The second light-hole miniband of a GaAs/AlGaAs superlattice with seven layers in 28.7 nm

At zero in-plane momentum, a light hole's envelope u(z) has H = −(d/dz) p (d/dz) + V, with p = (38.1/m) meV nm² for a relative mass m. These model layers repeat without end:

layer | material | d (nm) | V (meV) | m
1 | Al0.4Ga0.6As | 2 | 200 | 0.13
2 | GaAs | 8 | 0 | 0.09
3 | Al0.3Ga0.7As | 1.5 | 150 | 0.12
4 | GaAs | 6 | 0 | 0.09
5 | Al0.1Ga0.9As | 2 | 50 | 0.1
6 | Al0.4Ga0.6As | 1.2 | 200 | 0.13
7 | Al0.1Ga0.9As | 8 | 50 | 0.1

Enclose miniband 2 for all Bloch vectors, in meV.

All bounds are rounded outwards (lower ones down, upper ones up). Widths, gaps and percentages come from the printed bounds.

A free (Neumann) cut lets u jump, so it can only lower the levels. A hard (Dirichlet) one forces u = 0, and can only raise them. Neither leaves any dependence on the Bloch vector. Cutting all seven interfaces leaves boxes with levels V + p(jπ/d)², from j = 0 if free and j = 1 if hard. Here p ≈ 293.08, 423.3, 317.5, 423.3, 381.0, 293.08, 381.0 and pπ²/d² ≈ 723.1, 65.28, 1393, 116.1, 940.1, 2009, 58.75. Rounded outwards, the free levels start 0, 0, 50 and the hard ones 66, 109, 117.

Cutting through the middles of layers 1, 3 and 6 leaves three wells.

between layers | lowest free levels ≥ | lowest hard levels ≤
1 and 3 | 20.84, 94.56 | 41.05, 165.64
3 and 6 | 25.10, 105.93 | 48.71, 191.47
6 and 1 | 67.34 | 88.83

Sorted, these put miniband 2 in [25.10, 48.71] and miniband 3 above 67.34, which proves a gap between them.

Each level is certified by a count. A layer's solution with end values u and w gives ⟨H − E⟩ = a(u² + w²) − 2buw, where q = √(|E − V|/p), a = pq cot qd and b = pq/sin qd (hyperbolic if E < V). Adding these forms gives an exact Schur complement, a cyclic matrix in which neighbouring interfaces couple by −b (the last by +b if u is antiperiodic). So the levels below E number Σ ⌊qd/π⌋, over layers with E > V, plus that matrix's negative pivots (Wittrick–Williams).

By Floquet theory the bottom of miniband 2 is the second antiperiodic level. At E = 39.73, with p and q unrounded in the later columns:

layer | E − V | q | qd | a | b
1 | −160.27 | 0.7395 | 1.479 | 240.468 | 104.180
2 | 39.73 | 0.3064 | 2.451 | −156.881 | 203.545
3 | −110.27 | 0.5893 | 0.884 | 264.128 | 186.421
4 | 39.73 | 0.3064 | 1.838 | −35.516 | 134.463
5 | −10.27 | 0.1642 | 0.328 | 197.298 | 187.119
6 | −160.27 | 0.7395 | 0.887 | 305.207 | 214.895
7 | −10.27 | 0.1642 | 1.313 | 72.303 | 36.262

From the interface before layer 1, the diagonal is 312.771, 83.587, 107.247, 228.612, 161.782, 502.505, 377.510 and the corner entry 36.262. These rounded entries have pivots 313, 48.9, −740, 276, 96.2, 138, 0.76, of the same signs as the exact ones, so the count is 0 + 1 = 1 and the bottom is above 39.73.

The top of miniband 2 is the second periodic level. At E = 40.27:

layer | E − V | q | qd | a | b
1 | −159.73 | 0.7382 | 1.476 | 240.188 | 104.293
2 | 40.27 | 0.3084 | 2.467 | −163.392 | 209.152
3 | −109.73 | 0.5879 | 0.882 | 263.883 | 186.534
4 | 40.27 | 0.3084 | 1.851 | −37.510 | 135.848
5 | −9.73 | 0.1598 | 0.320 | 196.943 | 187.295
6 | −159.73 | 0.7382 | 0.886 | 305.012 | 214.986
7 | −9.73 | 0.1598 | 1.278 | 71.123 | 36.760

From the interface before layer 1, the diagonal is 311.311, 76.796, 100.491, 226.373, 159.433, 501.955, 376.135 and the corner entry −36.760. These rounded entries have pivots 311, 41.9, −945, 263, 89.3, 109, −1.8, of the same signs as the exact ones, so the count is 0 + 2 = 2 and the top is below 40.27.

Bisecting on the same count gives the levels for each choice of cut:

cut at | bottom ≥ | top ≤ | excess over the last row's width | time
every interface | 0 | 109 | 2.1×10⁴% | –
every barrier | 25.10 | 48.71 | 4389% | 0.4 s
middle of layer 1 only | 38.48 | 42.14 | 596% | 0.1 s on average
middle of layer 2 only | 30.8 | 75.2 | 8341% | –
middle of layer 3 only | 27.2 | 43.2 | 2942% | –
middle of layer 4 only | 30.4 | 74.1 | 8208% | –
middle of layer 5 only | 32.9 | 53.3 | 3778% | –
middle of layer 6 only | 37.78 | 43.18 | 927% | –
middle of layer 7 only | 39.701 | 40.295 | 13% | –
no cut | 39.735 | 40.261 | – | 0.1 s

The free cut in layer 3 loses about 13 at the bottom. Adding γu² just after it and subtracting γu² just before it changes nothing in the uncut crystal, but makes the bound 37.704 at γ = 340, 39.735 at γ = 690 and 37.877 at γ = 1400 meV nm. These γ are chosen from the uncut crystal's edge state, as about half, once and twice its p(du/dz)/u ≈ 690 there.

With no cut, the bottom is also at most 39.736 and the top at least 40.260, so the width lies in [0.524, 0.526]. Miniband 1 ends in [24.930, 24.931], so the gap below lies in [14.804, 14.806]. Miniband 3 starts in [75.250, 75.251], so the gap above lies in [34.989, 34.991].